The best shape of cluster for the extended Hubbard model on the honeycomb lattice with second-neighbour bonds at n = 1

Spin-½ electrons move on an infinite two-dimensional lattice with sites A and B in each cell. Each cell's bonds, with the far end's cell offset in brackets, are of two types:
  α (first neighbours): A–B, B–A(1,0), B–A(0,1), with t = 1, V = 1
  β (second neighbours): A–A(1,0), B–B(1,0), A–A(0,1), B–B(0,1), A–A(1,−1), B–B(1,−1), with t = −0.5, V = 0.5
Each site has nine bonds.

  H = Σ_bonds [−t T_ij + V q_i q_j] + Σ_sites (U/2) q_i²,

with T_ij = Σ_σ (c†_iσ c_jσ + h.c.) and q_i = n_i − 1. Here U = 4. There is n = 1 electron per site, and e is the ground-state energy per site.

Which of these clusters of six sites gives the highest lower bound on e? Sites are named by position, so B10 is site B of cell (1,0).
  (a) A02 B02 A11 A21 A22 A30
  (b) A01 B01 A03 A11 A12 A20
  (c) A01 B02 B10 A11 B11 B21
  (d) A01 B01 B10 A11 A12 A21
  (e) A01 B01 B10 A11 A12 A20
  (f) A01 B01 B10 A11 A20 B20
  (g) A00 B00 A01 B01 A10 B10
  (h) A01 B01 A02 B10 A11 B11
  (i) B00 A01 B01 A10 B10 A11

Bounds are rounded outwards (lower ones down, upper ones up), and a tiny safety margin can shift even round values. Gaps come from the printed numbers.

Averaging a ground state over the lattice's symmetries keeps its energy and gives equivalent terms equal means. All sites are equivalent. So if a cluster operator h has the same total coefficient, for each type of term, as one cell of H − μ Σ q_i, then 2e = ⟨h⟩, which is at least the lowest level λ of h over all sectors of particle number and Sᶻ. Each bound has its own best μ, and a cluster's means refer to a mixture of the lowest states of h with the right density. A cell has three α bonds and six β bonds, so with the sites numbered as listed, equal weights are:
cluster | bonds | shape | weight of a bond (α, β) | of a site
(a) | α 12, β 13 34 45 46 | tree | 3, 3/2 | 1/3
(b) | α 12 24, β 14 35 45 46 | triangle, three dangling sites | 3/2, 3/2 | 1/3
(c) | α 34 45, β 14 25 35 56 | triangle, three dangling sites | 3/2, 3/2 | 1/3
(d) | α 12 24 34, β 14 23 45 46 56 | three triangles | 1, 6/5 | 1/3
(e) | α 12 24 34 36, β 14 23 45 46 | three triangles, one dangling site | 3/4, 3/2 | 1/3
(f) | α 12 24 34 35 56, β 14 23 36 45 | four triangles | 3/5, 3/2 | 1/3
(g) | α 12 23 25 34 56, β 13 15 24 26 35 46 | seven triangles | 3/5, 1 | 1/3
(h) | α 12 23 25 45 56, β 13 15 24 26 35 46 | eight triangles | 3/5, 1 | 1/3
(i) | α 12 14 23 36 45 56, β 13 15 24 26 35 46 | eight triangles | 1/2, 1 | 1/3

Upper bounds come from trial states. Uncorrelated sites, filled at random so as to minimize just the on-site terms, have energy 0. A Hartree–Fock state (local spins up to 0.26, hardly any net spin) gives e ≤ −0.8192. Separate strips holding 13/18 of the bonds, in matrix-product states of bond dimension 50, give e ≤ −0.7957. A gap is the distance from a lower bound to −0.8192, relative to the energy 0.8192 gained over the uncorrelated sites.

Each bound is at its best μ. N lists the particle numbers in one optimal mixture, with uncertified probabilities.
cluster | equal weights | optimized weights | gap | N | seconds
(a) | −4.5828 | −4.0034 | 389% | 4 (0.24), 6 (0.52), 8 (0.24) | 0.5
(b) | −3.4164 | −2.5176 | 207% | 5 (0.35), 6 (0.33), 7 (0.28), 8 (0.04) | 0.9
(c) | −2.9847 | −2.5016 | 205% | 5 (0.393), 6 (0.214), 7 (0.393) | 0.9
(d) | −2.7232 | −2.0878 | 155% | 5 (0.43), 6 (0.14), 7 (0.43) | 1
(e) | −2.4728 | −2.0497 | 150% | 4 (0.005), 6 (0.990), 8 (0.005) | 0.9
(f) | −2.3211 | −2.0738 | 153% | 5 (0.136), 6 (0.728), 7 (0.136) | 0.6
(g) | −1.8643 | −1.5138 | 85% | 5 (0.063), 6 (0.874), 7 (0.063) | 1
(h) | −1.6473 | −1.4642 | 79% | 5 (0.047), 6 (0.906), 7 (0.047) | 0.4
(i) | −1.4639 | −1.4639 | 79% | 6 | 0.2

Cluster (i) is best either way. Reweighting helps (b) most, by 0.8988.

The weights of (a), at μ = 0, round to
  h = −3 T_12 + 2.23 T_13 + 0.29 T_34 + 0.48(T_45 + T_46)/2 + 2.07 q_1² + 1.07 q_2² + 0.66 q_3² + 0.18 q_4² + 0.02(q_5² + q_6²)/2 + 3 q_1 q_2 + 2.39 q_1 q_3 + 0.43 q_3 q_4 + 0.18(q_4 q_5 + q_4 q_6)/2.
With 0, 1, 2, … electrons the lowest levels are about 10.00, 0.19, −6.40, −7.34, −8.008, −8.004, −8.006, −8.004, −8.008, −7.34, −6.40, 0.19, 10.00. The proved minimum gives e ≥ −8.0076/2 = −4.0038. A separate certificate, not shown, has less rounded coefficients, and its own minimum over all particle numbers gives −4.0034.

For (i) the weights, at μ = 0, round to
  h = −3(T_12 + T_14 + T_23 + T_36 + T_45 + T_56)/6 + 3(T_13 + T_15 + T_24 + T_26 + T_35 + T_46)/6 + 4(q_1² + q_2² + q_3² + q_4² + q_5² + q_6²)/6 + 3(q_1 q_2 + q_1 q_4 + q_2 q_3 + q_3 q_6 + q_4 q_5 + q_5 q_6)/6 + 3(q_1 q_3 + q_1 q_5 + q_2 q_4 + q_2 q_6 + q_3 q_5 + q_4 q_6)/6.
The levels are about 10.00, 6.33, 3.14, 0.48, −1.71, −2.56, −2.928, −2.76, −1.96, −0.62, 1.19, 5.33, 10.00. The proved minimum gives e ≥ −2.9278/2 = −1.4639.

The gap 0.6447 of (i) splits among the terms of H by the difference of their uncertified means:
term | coefficient per site | mean in the bound | in the best trial state | part of the gap
T_ij on α bonds | −1.5 | 0.637 | 0.922 | −0.428
T_ij on β bonds | 1.5 | −0.637 | 0.000 | 0.956
q_i² | 2 | 0.339 | 0.363 | 0.048
q_i q_j on α bonds | 1.5 | −0.077 | −0.106 | −0.044
q_i q_j on β bonds | 1.5 | −0.077 | −0.002 | 0.113

Two shapes can share H, each adding its own λ. Pairing (i) with (h) gives −1.4630, and pairing it with (a), (b), (c), (d), (e), (f) or (g) gains nothing at this precision.

Result: −1.4630 ≤ e ≤ −0.8192, a gap of 79%. The lower bound comes from pairing (i) with (h), by a separate certificate that is not shown.

With U and V set to zero, the optimized bounds become (a) −4.1494, (b) −3.0001, (c) −3.0001, (d) −2.6833, (e) −2.6833, (f) −2.6335, (g) −2.0001, (h) −2.0001 and (i) −2.0001, so now (g), (h) and (i) tie for best.